7 repelling beads joined by 10 springs

Classical beads a to g move in a plane. Each of the springs ab, ac, ae, af, bc, cd, cg, de, ef, eg has the energy r²/2, and each of the 21 pairs of beads adds −ln r, r being their distance. Springs can cross. Enclose the lowest energy E₀.

Bounds are rounded outwards (lower ones down, upper ones up), the best c down, and energies in other dimensions up. Unless stated otherwise, gaps come from the printed bounds, and shares of the gap are rounded so that they add up.

For any w > 0, −ln r ≥ m(w) − wr²/2 with m = (1 + ln w)/2, and equality at w = 1/r². Giving each pair a weight w leaves Σ m(w) plus a quadratic form in the positions, with the matrix Ω = L − L(w), where L is the springs' graph Laplacian and L(w) that of the weights. So Ω ⪰ 0 proves E₀ ≥ Σ m(w).

Equal weights. The degrees are 4, 2, 4, 2, 4, 2, 2, and det(λ − L) = λ(λ − 2)(λ − 6)(λ² − 6λ + 7)². Its lowest nonzero root, 1.5858, must cover the eigenvalue 7w of L(w), so w = 0.2265 (rounded down) and E₀ ≥ −5.10.

Paths. There are 10, 11 pairs at graph distances D = 1, 2. Try w = c/D². By Cauchy–Schwarz a pair's r² is at most D times the sum of r² along a shortest path, so it loads each spring there by c/D, shared equally among such paths. The loads, divided by c, are
ac ae cd cg de eg: 1 + (7/3)/2 = 2.1667
ab af bc ef: 1 + 2/2 = 2
Loads up to 1 keep Ω ⪰ 0, so c ≈ 0.4615. The unrounded c gives m ≈ 0.1134, −0.5797 and E₀ ≥ −5.25. Testing Ω directly allows c = 0.5395, for −3.61.

Free weights. E is convex in the Gram matrix of the beads, so its minimum in 6 dimensions is easy to find, and its unrounded distances give the best w, here rounded down.
pairs | D | r | w | m | r in 2D
ab af | 1 | 1.440 | 0.482 | 0.1351 | 1.39
ac ae | 1 | 1.370 | 0.532 | 0.1844 | 1.35
bc ef | 1 | 1.438 | 0.483 | 0.1361 | 1.48
cd cg de eg | 1 | 1.497 | 0.446 | 0.0963 | 1.13–1.81
ad ag | 2 | 2.189 | 0.208 | −0.2851 | 2.35
bd bg df fg | 2 | 2.763 | 0.13 | −0.5201 | 2.56–3.20
be cf | 2 | 2.585 | 0.149 | −0.4519 | 2.51
bf | 2 | 2.855 | 0.122 | −0.5519 | 2.76
ce | 2 | 1.617 | 0.382 | 0.0188 | 1.50
dg | 2 | 1.772 | 0.318 | −0.0729 | 1.33
Ω has the diagonal 1.556, 0.504, 1.562, 0.322, 1.562, 0.504, 0.322, and exact elimination finds only the positive pivots 1.56, 0.332, 0.06, 0.04, 0.04, 0.003. So E₀ ≥ −2.87. Weights of 14 digits (<0.01 s) give −2.84, and with the best of 150 descents in 2D,
−2.84 ≤ E₀ ≤ −2.44.

Relative to the spring energy, which the virial theorem fixes at 10.5, the gap is 25% with equal weights, 27% with paths, 11% with the best c and 3.8% with free weights. The relaxed optimum spans 3 dimensions (numerically), with Σx² = 5.68, 5.38, 1.57 along its principal axes. The trial has Σx² = 7.04, 5.81. Of the gap, from unrounded values, 7.2% is the quadratic form Ω, and the tangents lose 92.8%, led by the rows of cd (54.7%), dg (17.6%) and bd (14.9%). The best energies found in 1D (1.55) and in 3D (−2.83) obey the same bound.